An electron in a hard sphere with a magnetic field

In atomic units and without spin, H = ½(p + A)², with A = 4(−y, x, 0), in the continuum ball r < 1, with ψ = 0 at its wall. Enclose E, the lowest level with L_z = −1 and odd parity in z. Levels are counted within that sector.

Bounds are rounded outwards (lower ones and floors down, upper ones up). Gaps come from the printed numbers.

Split off U = 8(x² + y²), which is at least 0 in the ball. The rest, including 4L_z, separates, and local energies bound its first levels:
level | orbital | at least
1 | 3d | 12.60
2 | 5g | 29.47
3 | 4d | 37.35

Try f = r²(1 − r)Y(2, −1), where Y(ℓ, m) are normalized spherical harmonics with Condon–Shortley signs.
  (x² + y²)Y(2, −1) = r²[(4/7)Y(2, −1) − (2√6/21)Y(4, −1)], and ⟨r²⟩ = 28/55.
With ⟨½p²⟩ = 18, E ≤ 18 − 4 + 128/55 ≤ 16.33, and the variance is 143.6. Temple's bound E ≥ ⟨H⟩ − variance/(ρ − ⟨H⟩) needs a floor ρ under level 2 but above ⟨H⟩, and 29.47 is one.

To raise it, replace U by sU, so that every level rises with s. A floor ρ for one level then stays valid at larger s. There, each negative root of (H − ρ)v = μ(H − ρ)²v in a basis gives a floor ρ + 1/μ for one of the levels below (Lehmann). With 56 polynomials, and each s chosen beforehand from their Ritz values:
s | floor used | new floors, from level 1 | seconds, given the matrices
1 | 37.35 for level 3 | 14.54, 31.60 | 0.003
With ρ = 31.60 as the floor for level 2, the single function f gives E ≥ 16.327 − 143.6/15.27 ≥ 6.9. Four orthogonal functions, each normalized, do better:
function | row of H | row of H² | coefficient
r²(1 − r)Y(2, −1) | 16.327, 7.356, −1.011, 0 | 410.143, 840.725, −60.570, −29.770 | 100
r²(1 − r)(r − 7/10)Y(2, −1) | 7.356, 46.253, −0.627, −0.776 | 840.725, 3861.814, −79.434, −137.903 | −23
r⁴(1 − r)Y(4, −1) | −1.011, −0.627, 37.612, 18.190 | −60.570, −79.434, 2305.333, 4414.660 | 3
r⁴(1 − r)(r − 11/14)Y(4, −1) | 0, −0.776, 18.190, 87.798 | −29.770, −137.903, 4414.660, 16224.929 | −1
That mixture has ⟨H⟩ ≈ 153661.633/10539 ≈ 14.5803, ⟨H²⟩ ≈ 2261709.926/10539 ≈ 214.6038 and variance 2.019, so 14.46 ≤ E ≤ 14.59.

Lehmann's lower bound is Temple's for the best mixture. Here it and Ritz's upper bound use polynomials in r, x, y and z that vanish at the wall, and Δ ≈ 17.1 is the distance to level 2.
degree | functions | Lehmann from 29.47 | Lehmann from 31.60 | Ritz | gap/Δ | seconds, given the matrices
3 | 1 | 5 | 6.9 | 16.4 | 0.56 | 0.005
4 | 2 | 14.44 | 14.46 | 14.62 | 0.0094 | 0.004
5 | 4 | 14.45 | 14.47 | 14.58 | 0.0064 | 0.004
6 | 6 | 14.5441 | 14.54487 | 14.54569 | 4.8e-5 | 0.005
7 | 9 | 14.5445 | 14.54502 | 14.54562 | 3.5e-5 | 0.005
9 | 16 | 14.5455214 | 14.5455220 | 14.5455240 | 1.2e-7 | 0.005

The best function has ⟨x² + y²⟩ ≈ 0.234 (f has 0.291), and its largest weights are 0.9974 on Y(2, −1), 0.0025 on Y(4, −1) and 1.9e-6 on Y(6, −1) (uncertified).

Scaling the applied field:
factor | steps in s | level 2's floor before | after | lower | upper
0.1 | 0 | 33.07 | 33.07 | 16.2287 | 16.2288
0.3 | 0 | 32.27 | 32.27 | 15.5886 | 15.5887
0.7 | 0 | 30.67 | 30.67 | 14.7746 | 14.7747
1 | 1 | 29.47 | 31.60 | 14.5455 | 14.5456
1.3 | 1 | 28.27 | 31.79 | 14.6064 | 14.6065